Lattice gas on the oblique lattice, with a hard core, V₂, V₃, V₄ and V₅

The infinite oblique lattice consists of the integer points (x, y), with metric R² = 3x² + 2xy + 4y². Each site has an occupation n = 0 or 1, and H = Σ V nᵢnⱼ, counting each pair once, with couplings labelled by symmetry class. No two particles may form a pair of class 1.

class | R² | example | pairs per site
1 | 3 | (0,0) to (1,0) | 1
2 | 4 | (0,0) to (0,1) | 1
3 | 5 | (1,0) to (0,1) | 1
4 | 9 | (0,0) to (1,1) | 1
5 | 12 | (2,0) to (0,1), no site at its midpoint | 1

Bound the least energy per site E₀ at each density θ from 0 to close packing, for (V₂, V₃, V₄, V₅) = (12, 8, 2, −5), (12, 12, 13, 5), (10, 9, 1, 1) and (12, 8, 3, 4).

With spatial averages θ = ⟨n⟩ and P = ⟨nᵢnⱼ⟩, the energy per site is E = V₂P₂ + V₃P₃ + V₄P₄ + V₅P₅. An inequality that holds in every state of a small cluster can be averaged over all the cluster's symmetry images. That makes it a linear constraint on these moments in any configuration, periodic or not. Below, a, b, c, … are the values on a cluster's sites, in order, and brackets give the classes of their pairs. Coexisting domains of two structures attain the chord between their points (θ, E). Kanamori's method proves a chord to be E₀ by writing E minus the chord as a sum of nonnegative terms.

For (12, 8, 2, −5), E = 12P₂ + 8P₃ + 2P₄ − 5P₅. A search of periodic cells suggests these structures, with moments (θ, P₂, P₃, P₄, P₅):
I: the empty lattice; (0, 0, 0, 0, 0); E = 0
II: particles only where x + 2y ≡ 0 mod 4 (4-site cell); (1/4, 0, 0, 0, 1/4); E = −5/4
III: particles only where x − y ≡ 0 mod 3 (3-site cell); (1/3, 0, 0, 1/3, 1/3); E = −1
IV: particles only where x ≡ 0 mod 2 (2-site cell); (1/2, 1/2, 0, 0, 1/2); E = 7/2

On the triangle a (1,0), b (2,0), c (0,1) [ab excluded; ac in class 3; bc in 5], the integer N = a+b−c has ⟨N⟩ = θ and ⟨N²⟩ = 3θ − 2P₃ − 2P₅, so N(N−1) ≥ 0 gives L₁ = θ − P₃ − P₅ ≥ 0.
Chord I–II is exact, as E + 5θ = 5L₁ + 12P₂ + 13P₃ + 2P₄ ≥ 0.
On the parallelogram a (0,0), b (1,0), c (0,1), d (1,1) [ab, cd excluded; ac, bd in 2; bc in 3; ad in 4], N = a+b+c+d has ⟨N⟩ = 4θ and ⟨N²⟩ = 4θ + 4P₂ + 2P₃ + 2P₄, so (N−1)(N−2) ≥ 0 gives L₂ = 1 − 4θ + 2P₂ + P₃ + P₄ ≥ 0.
Chord II–III is exact, as E − (3θ − 2) = 5L₁ + 2L₂ + 8P₂ + 11P₃ ≥ 0.
On (0,0), (1,0), (0,1) [ab excluded; ac in 2; bc in 3], (a+b+c−1)(a+b+c−2) ≥ 0 gives L₃ = 1 − 3θ + P₂ + P₃ ≥ 0.
Chord III–IV is exact, as E − (27θ − 10) = 5L₁ + 2L₂ + 8L₃ + 3P₃ ≥ 0.
On (0,0), (1,0) [excluded], L₄ = ⟨(1−a)(1−b)⟩ = 1 − 2θ ≥ 0.
Also 1/2 − θ = (1/2)L₄, so IV is close-packed.

So at chemical potential μ the ground state has θ = 1/4 for −5 < μ < 3 and θ = 1/3 for 3 < μ < 27. A linear program at fixed θ also bounds E₀, starting from the range that the one-site moment leaves each term alone (Fréchet's inequalities). The table gives its bound at the θ of II, III and IV as larger clusters are admitted, and the worst gap there, relative to |E| = 7/2 of IV.

θ | 1/4 | 1/3 | 1/2 | gap
each term alone (Fréchet) | −5/4 | −5/3 | −5/2 | 171%
plus L on ≤ 2 sites | −5/4 | −5/3 | −5/2 | 171%
plus L on ≤ 3 sites | −5/4 | −5/3 | 7/2 | 19%
plus L on ≤ 4 sites | −5/4 | −1 | 7/2 | 0

For (12, 12, 13, 5), E = 12P₂ + 12P₃ + 13P₄ + 5P₅. The candidates are:
I: θ = 0, E = 0
V: particles only where 2x + y ≡ 0 mod 4 (4-site cell); (1/4, 0, 0, 0, 0); E = 0
VI: particles only where 2x + y ≡ 0, 1 mod 5 (5-site cell); (2/5, 1/5, 1/5, 0, 0); E = 24/5
IV: θ = 1/2, E = 17/2

Chord I–V is exact, as E = 12P₂ + 12P₃ + 13P₄ + 5P₅ ≥ 0.
On the parallelogram a (0,0), b (1,0), c (−1,1), d (0,1) [ab, cd excluded; ad in 2; ac, bd in 3; bc in 5], N = a+b+c+d has ⟨N⟩ = 4θ and ⟨N²⟩ = 4θ + 2P₂ + 4P₃ + 2P₅, so (N−1)(N−2) ≥ 0 gives L₅ = 1 − 4θ + P₂ + 2P₃ + P₅ ≥ 0.
Chord V–VI is exact, as E − (32θ − 8) = 4L₂ + 4L₅ + 9P₄ + P₅ ≥ 0.
On the sites of L₃, (a+b−c)(a+b−c−1) ≥ 0 gives L₆ = θ − P₂ − P₃ ≥ 0.
Chord VI–IV is exact, as E − (37θ − 10) = 5L₂ + 5L₅ + 3L₆ + 8P₄ ≥ 0.
So θ = 1/4 for 0 < μ < 32 and θ = 2/5 for 32 < μ < 37. At θ = 1/2 the linear program's bound, with Fréchet's inequalities always kept, drops from 17/2 to 6 without L₂, 6 without L₅ and 8 without L₆. No other single L matters there.

For (10, 9, 1, 1), E = 10P₂ + 9P₃ + P₄ + P₅. The candidates are:
I: θ = 0, E = 0
V: θ = 1/4, E = 0
III: θ = 1/3, E = 2/3
VII: particles only where x + y ≡ 0 mod 2 (2-site cell); (1/2, 0, 1/2, 1/2, 0); E = 5

Chord I–V is exact, as E = 10P₂ + 9P₃ + P₄ + P₅ ≥ 0.
Chord V–III is exact, as E − (8θ − 2) = L₂ + L₅ + 7P₂ + 6P₃ ≥ 0.
Chord III–VII is exact, as E − (26θ − 8) = 6L₁ + L₂ + 7L₅ + P₂ ≥ 0.
So θ = 1/4 for 0 < μ < 8 and θ = 1/3 for 8 < μ < 26. At θ = 1/2 the linear program's bound drops from 5 to 9/2 without L₂. No other single L matters there.

For (12, 8, 3, 4), E = 12P₂ + 8P₃ + 3P₄ + 4P₅. The candidates are:
I: θ = 0, E = 0
V: θ = 1/4, E = 0
VII: θ = 1/2, E = 11/2

Chord I–V is exact, as E = 12P₂ + 8P₃ + 3P₄ + 4P₅ ≥ 0.
Chord V–VII is exact, as E − (22θ − 11/2) = 3L₂ + (5/2)L₅ + (7/2)P₂ + (3/2)P₅ ≥ 0.
So θ = 1/4 for 0 < μ < 22. At θ = 1/2 the linear program's bound drops from 11/2 to 4 without L₂. No other single L matters there.

The searches whose results were kept took 0.5 s.